Two coupled potential curves

(a) A particle on the line with two internal states has H = −d²/dx² + [[V₁, C], [C, V₂]] (ħ²/2m = 1), with V₁ = 4x², V₂ = x² − 6x + 2 and C = 2. Enclose its lowest energy E₀.
(b) As in (a), with C = 5.

Bounds are rounded outwards (lower ones down, upper ones up). Gaps and percentages come from the rounded numbers as printed.

(a) Each channel obeys −d²/dx² ≥ W′ − W² with a W of its own. So with Uᵢ = Vᵢ + Wᵢ′ − Wᵢ², H ≥ E if U₁ > E and (U₁ − E)(U₂ − E) ≥ C² everywhere.

The uncoupled oscillators' W₁ = 2x and W₂ = x − 3 give the constants 2 and −6, so E₀ ≥ −2 − √(4² + 4) = −2 − 2√5 > −6.473.

Take W₁ = W₂ = 4x/5 − 11/5, and E = −77/12. Then
  U₁ − E = 84x²/25 + 88x/25 + 713/300 = (84/25)(x + 11/21)² + 611/420
  U₂ − E = 9x²/25 − 62x/25 + 1313/300
  (U₁ − E)(U₂ − E) − C² = 756x⁴/625 − 4416x³/625 + 17079x²/2500 + 35669x/3750 + 576169/90000 = (756/625)(x² − 184x/63 − 3/2)² + (299/2100)(x − 1141/299)² + 345931/215280
so E₀ ≥ −77/12 > −6.417.

Upper bound. Put exp(−a(x − bᵢ)²/2) in channel i, with overlap exp(−a(b₁ − b₂)²/4). For a = 1, b₁ = 2 and b₂ = 3, the channels' energies are 1/2 + 2 + 16 = 37/2 and 1/2 + 1/2 − 7 = −6, and their coupling is 2e^(−1/4). So E₀ ≤ 25/4 − √((49/4)² + 4e^(−1/2)) < −6.098.

So −6.417 ≤ E₀ ≤ −6.098, a gap of 32% of the height above the lower adiabatic curve's minimum (0.986). Numerically (uncertified) E₀ ≈ −6.1072. On the same scale the lower bounds −6.473 and −6.417 miss it by 37% and 31%, and the upper by 0.93%.

(b) The uncoupled oscillators' W₁ = 2x and W₂ = x − 3 give the constants 2 and −6, so E₀ ≥ −2 − √(4² + 25) = −2 − √41 > −8.4032.

Take W₁ = W₂ = 2x/3 − 7/4, and E = −7. Then
  U₁ − E = 32x²/9 + 7x/3 + 221/48 = (32/9)(x + 21/64)² + 1621/384
  U₂ − E = 5x²/9 − 11x/3 + 317/48
  (U₁ − E)(U₂ − E) − C² = 160x⁴/81 − 317x³/27 + 7553x²/432 − 53x/36 + 12457/2304 = (x − 3)²[(160/81)(x + 9/320)² + 6143/17280] + (1/64)(x − 95/9)² + 9377/20736
so E₀ ≥ −7.

Take W₁ = x/3 − 1/3 and W₂ = 5x/6 − 7/3, and E = −34/5. Then
  U₁ − E = 35x²/9 + 2x/9 + 316/45 = (35/9)(x + 1/35)² + 737/105
  U₂ − E = 11x²/36 − 19x/9 + 377/90
  (U₁ − E)(U₂ − E) − C² = 385x⁴/324 − 1319x³/162 + 539x²/30 − 5627x/405 + 8941/2025 = (385/324)(x² − 1319x/385 + 8/5)² + (169/1236)(x − 206/65)² + 3187x²/39655
so E₀ ≥ −34/5 = −6.8.

For a = 7/8, b₁ = 2 and b₂ = 11/4, the channels' energies are 7/16 + 16/7 + 16 = 2097/112 and 7/16 + 4/7 − 111/16 = −83/14, and their coupling is 5e^(−63/512). So E₀ ≤ 1433/224 − √((2761/224)² + 25e^(−63/256)) < −6.6974.

So −6.8000 ≤ E₀ ≤ −6.6974, a gap of 11% of the height above the lower adiabatic curve's minimum (0.900). Numerically (uncertified) E₀ ≈ −6.70145. On the same scale the lower bounds −8.4032, −7.0000 and −6.8000 miss it by 189%, 33% and 11%, and the upper by 0.45%.